Bounds on ground-state correlations in the extended Hubbard model on the honeycomb lattice at n = 2/3

Spin-½ electrons move on an infinite two-dimensional lattice with sites A and B in each cell. Each cell's bonds, with the far end's cell offset in brackets, are A–B, B–A(1,0), B–A(0,1). Each site has three bonds.

  H = Σ_bonds [−t T_ij + V n_i n_j] + Σ_sites U d_i,

with T_ij = Σ_σ (c†_iσ c_jσ + h.c.), n_i = n_i↑ + n_i↓ and d_i = n_i↑ n_i↓. Here t = 1, V = −0.5 and U = 6. There are n = 2/3 electrons per site, or 4/3 per cell, and e is the ground-state energy per site. What can be proved about ⟨d(A00)⟩ and ⟨n(A00) n(B00)⟩ and about other local means, in any ground state averaged over the translations and point symmetries of H? Sites are named by position, so B10 is site B of cell (1,0).

Bounds and proved ranges are rounded outwards (lower ends down, upper ends up). Percentages and ratios come from the printed numbers.

Averaging also over spin rotations changes none of the means bounded here. The state's expectation values (moments) have the given density, and obey four more kinds of constraint. Minimizing and maximizing a mean over all symmetric moments that do so is a semidefinite program, whose dual certifies the range.

Positivity: ⟨O†O⟩ ≥ 0 for every O on one bond, and for all linear combinations of the following. Operators are taken from windows: those of radius 0 to 5, counted in bonds, around the site A00 hold 1, 4, 10, 19, 31 and 46 sites. The largest supplies c_i; b_i. That of radius 2 supplies S_i; {n_i, n_i²}; c_i c_i; c†_i c_j; c_i c_j; ñ_i c_j; S_i c_j; c†_i c_j c_j; S_i S_j. Here a pair i, j is a bond; ñ_i = n_i − 1; b_iσ = (2n_i,−σ − 1)c_iσ; S is the spin. Adjoints and all spin components are included. Positivity is also imposed for all O on the sites A00 B00 A01 A10. These involve 736 moments and give e ≥ −1.309.

Energy: a ground state lies below every trial state. Uncorrelated sites, filled at random so as to minimize just the on-site terms, have energy −1/3. A Hartree–Fock state (local spins up to 0.28, a net spin of 0.03 per site) gives e ≤ −1.026. Separate strips holding 11/12 of the bonds, in matrix-product states of bond dimension 120, give e ≤ −1.137. So the moments' energy is held below −1.137.

Stationarity: ⟨[H, O]⟩ = 0 for every number-conserving O. A search among O of low degree gave six independent equations with no new moments, raising the bound to −1.308.

Stability: the state is a ground state of H − μN for some chemical potential μ, so ⟨O†[H − μN, O]⟩ ≥ 0. This is imposed for linear combinations of one-site operators from the window of radius 2. Since μ is unknown, they have to conserve N. For Hermitian O it is the sum rule ⟨[O, [H, O]]⟩ ≥ 0, and with X_ij = Σ_σ (c†_iσ c_jσ + h.c.) n_i,−σ:
  O = d(A00) gives 3⟨X(A00,B00)⟩ ≥ 0;
  O = n(A00) gives 3⟨T(A00,B00)⟩ ≥ 0.

The table has the proved ranges as constraints are added, and then as some are weakened again.
constraints | ⟨d(A00)⟩ | ⟨n(A00) n(B00)⟩ | seconds
single bonds and energy | 0.000 to 0.181 | 0.077 to 0.696 | <0.1
positivity and energy | 0.000 to 0.080 | 0.292 to 0.539 | 9
+ stationarity | 0.006 to 0.068 | 0.315 to 0.537 | 10
+ stability | 0.006 to 0.068 | 0.315 to 0.537 | 12
all four, with the mean-field ceiling −1.026 | 0.000 to 0.088 | 0.293 to 0.595 | 10
no energy ceiling | 0.000 to 0.334 | 0.000 to 1.334 | 10
no energy ceiling and no stability | 0.000 to 0.334 | 0.000 to 1.334 | 10
For ⟨d(A00)⟩, stationarity narrows the range by 23%. With no ceiling it is 5.4 times as wide. For ⟨n(A00) n(B00)⟩, stationarity narrows the range by 10%. With no ceiling it is 6.0 times as wide.

With all constraints, and P_ij = c†_i↑ c†_i↓ c_j↓ c_j↑ + h.c., the proved ranges are these, beside uncertified values.
mean | bonds apart | proved range | best trial state | mean field
⟨d(A00)⟩ | 0 | 0.006 to 0.068 | 0.025 | 0.033
⟨T(A00,B00)⟩ | 1 | 0.580 to 0.810 | 0.660 | 0.632
⟨T(A00,A01)⟩ | 2 | −0.114 to 0.373 | 0.154 | 0.082
⟨S(A00)·S(B00)⟩ | 1 | −0.198 to 0.050 | −0.093 | −0.031
⟨S(A00)·S(A01)⟩ | 2 | −0.176 to 0.118 | −0.011 | −0.037
⟨n(A00) n(B00)⟩ | 1 | 0.315 to 0.537 | 0.397 | 0.372
⟨n(A00) n(A01)⟩ | 2 | 0.353 to 0.596 | 0.434 | 0.436
⟨P(A00,B00)⟩ | 1 | −0.019 to 0.073 | 0.020 | 0.028

The sign of the spin correlation is left open for ⟨S(A00)·S(B00)⟩ and ⟨S(A00)·S(A01)⟩. The ranges exclude none of the mean-field values. The energy itself is known to 21% of the 0.804 gained over the uncorrelated sites: −1.308 ≤ e ≤ −1.137.